Stability against breakup of charges (+1, +2, −1, −2) of masses (3, 1.5, 1, 1) in a plane

Four point charges move in a continuous plane, with H = Σ pᵢ²/2mᵢ + Σᵢ<ⱼ qᵢqⱼ/rᵢⱼ and ħ = 1. Particles 1 to 4 have charges +1, +2, −1, −2 and masses 3, 1.5, 1, 1. E is the bottom of the spectrum, at zero total momentum. Labels such as 13 name groups of particles. Is there a bound state, and by how much?

All bounds are rounded outwards (lower ones down, upper ones up), with T and the required −V rounded up. Percentages come from the printed numbers and, except the first trial function's, are rounded down.

By the HVZ theorem the continuum starts at the lowest breakup into two fragments. A trial energy proves binding only against lower bounds on those. A fragment with no attraction counts as 0, and a pair with attraction −g/r and ν = 1/mᵢ + 1/mⱼ has −2g²/ν. Triples are bounded below by a verified local energy (Barta) or by their pairs. Upper bounds come from Gaussians or from their own breakups. Rounded outwards:
13: g = 1, ν = 4/3, energy −1.5
14: g = 2, ν = 4/3, energy −6
23: g = 2, ν = 5/3, energy −4.8
24: g = 4, ν = 5/3, energy −19.2
123: [−4.8073, −4.8000], not shown to be below its pair 23
124: [−19.3487, −19.2443], at least 0.23% below its pair 24
134: [−6.0107, −6.0000], not shown to be below its pair 14
234: [−19.2501, −19.2000], not shown to be below its pair 24

The breakups are:
fragments | their charges | energy
13 + 24 | 0, 0 | −20.7
124 + 3 | +1, −1 | [−19.3487, −19.2443]
234 + 1 | −1, +1 | [−19.2501, −19.2000]
14 + 23 | −1, +1 | −10.8
134 + 2 | −2, +2 | [−6.0107, −6.0000]
123 + 4 | +2, −2 | [−4.8073, −4.8000]
12 + 34 | +3, −3 | 0
The lowest is 13 + 24.

A first trial function is exp(−Σ aᵢⱼrᵢⱼ²), with a₁₃ = 0.87, a₁₄ = 0.024, a₂₃ = 0.015, a₂₄ = 9.0 and the rest zero. Its kinetic energy is Σaν ≈ (0.87 × 4/3 + 0.024 × 4/3 + 0.015 × 5/3 + 9.0 × 5/3) ≈ 16.22. Each ⟨1/r⟩ is √(2π/Ω), where Ω is the pair's resistance in a network of conductances aᵢⱼ: Ω₁₂ = 25.85, Ω₁₃ = 1.137, Ω₁₄ = 25.83, Ω₂₃ = 26.11, Ω₂₄ = 0.1110, Ω₃₄ = 26.09. The potential energy is 2 × 0.4930 − 2.351 − 2 × 0.4932 − 2 × 0.4906 − 4 × 7.524 + 2 × 0.4907 ≈ −32.45. The total, about −16.23, is 22% short of −20.7000.

Sums of such Gaussians, with every aᵢⱼ locally optimized as a random search adds terms, under a growing cap on their widths, give in ball arithmetic the upper bounds U. Margins are relative, and rounded down.
Gaussians | U | margin below −20.7000 | seconds
1 | −16.25 | −21.5% | 0.05
3 | −20.11 | −2.86% | 0.2
8 | −20.62 | −0.387% | 0.4
20 | −20.6936 | −0.0310% | 0.9
60 | −20.9066 | 0.998% | 2.0
200 | −20.9214 | 1.06% | 7.5

U first passes −20.7000 with 60 Gaussians. The system is bound, by at least 0.221. A separate splitting of H into triples gives E ≥ −22.177, so the binding energy is at most 1.48.

In the last trial state (⟨1/r⟩ is rounded so as to raise the energy, and ⟨r⟩ is uncertified):
pairs | qᵢqⱼ | ⟨1/r⟩ | ⟨r⟩ | ⟨r⟩ of the pair alone
12 | +2 | 2.0031 | 0.897 | –
13 | −1 | 2.9987 | 0.648 | 0.667
14 | −2 | 2.5097 | 0.884 | 0.333
23 | −2 | 2.0766 | 0.998 | 0.417
24 | −4 | 9.3017 | 0.218 | 0.208
34 | +2 | 1.7647 | 1.02 | –
Its potential energy is thus V ≤ −41.842, and its kinetic energy is found to be T ≤ 1.8368/m₁ + 11.340/m₂ + 1.3514/m₃ + 11.399/m₄. For other masses the same state, best dilated, gives E ≤ −V²/(4T). That proves binding if it's below each breakup whose fragments don't have opposite charges, since a 1/r tail binds any that do. For example:
change | T | E ≤ | those breakups ≥ | verdict
m₁ × 0.8 | 21.076 | −20.767 | −20.612 (13 + 24) | bound
m₁ × 1.25 | 20.801 | −21.041 | −20.779 (13 + 24) | bound
m₂ × 0.8 | 22.813 | −19.185 | −18.955 (13 + 24) | bound
m₂ × 1.25 | 19.411 | −22.548 | −22.370 (13 + 24) | bound
m₃ × 0.8 | 21.261 | −20.586 | −20.464 (13 + 24) | bound
m₃ × 1.25 | 20.653 | −21.192 | −20.965 (13 + 24) | bound
m₄ × 0.8 | 23.773 | −18.411 | −18.196 (13 + 24) | bound
m₄ × 1.25 | 18.643 | −23.477 | −23.319 (13 + 24) | bound
At the original masses it's enough that −V ≥ 41.623 > √(4 × 20.923 × 20.7000). The repulsions add up to at most 7.536 and can only raise thresholds, so they could all be 2.9% stronger.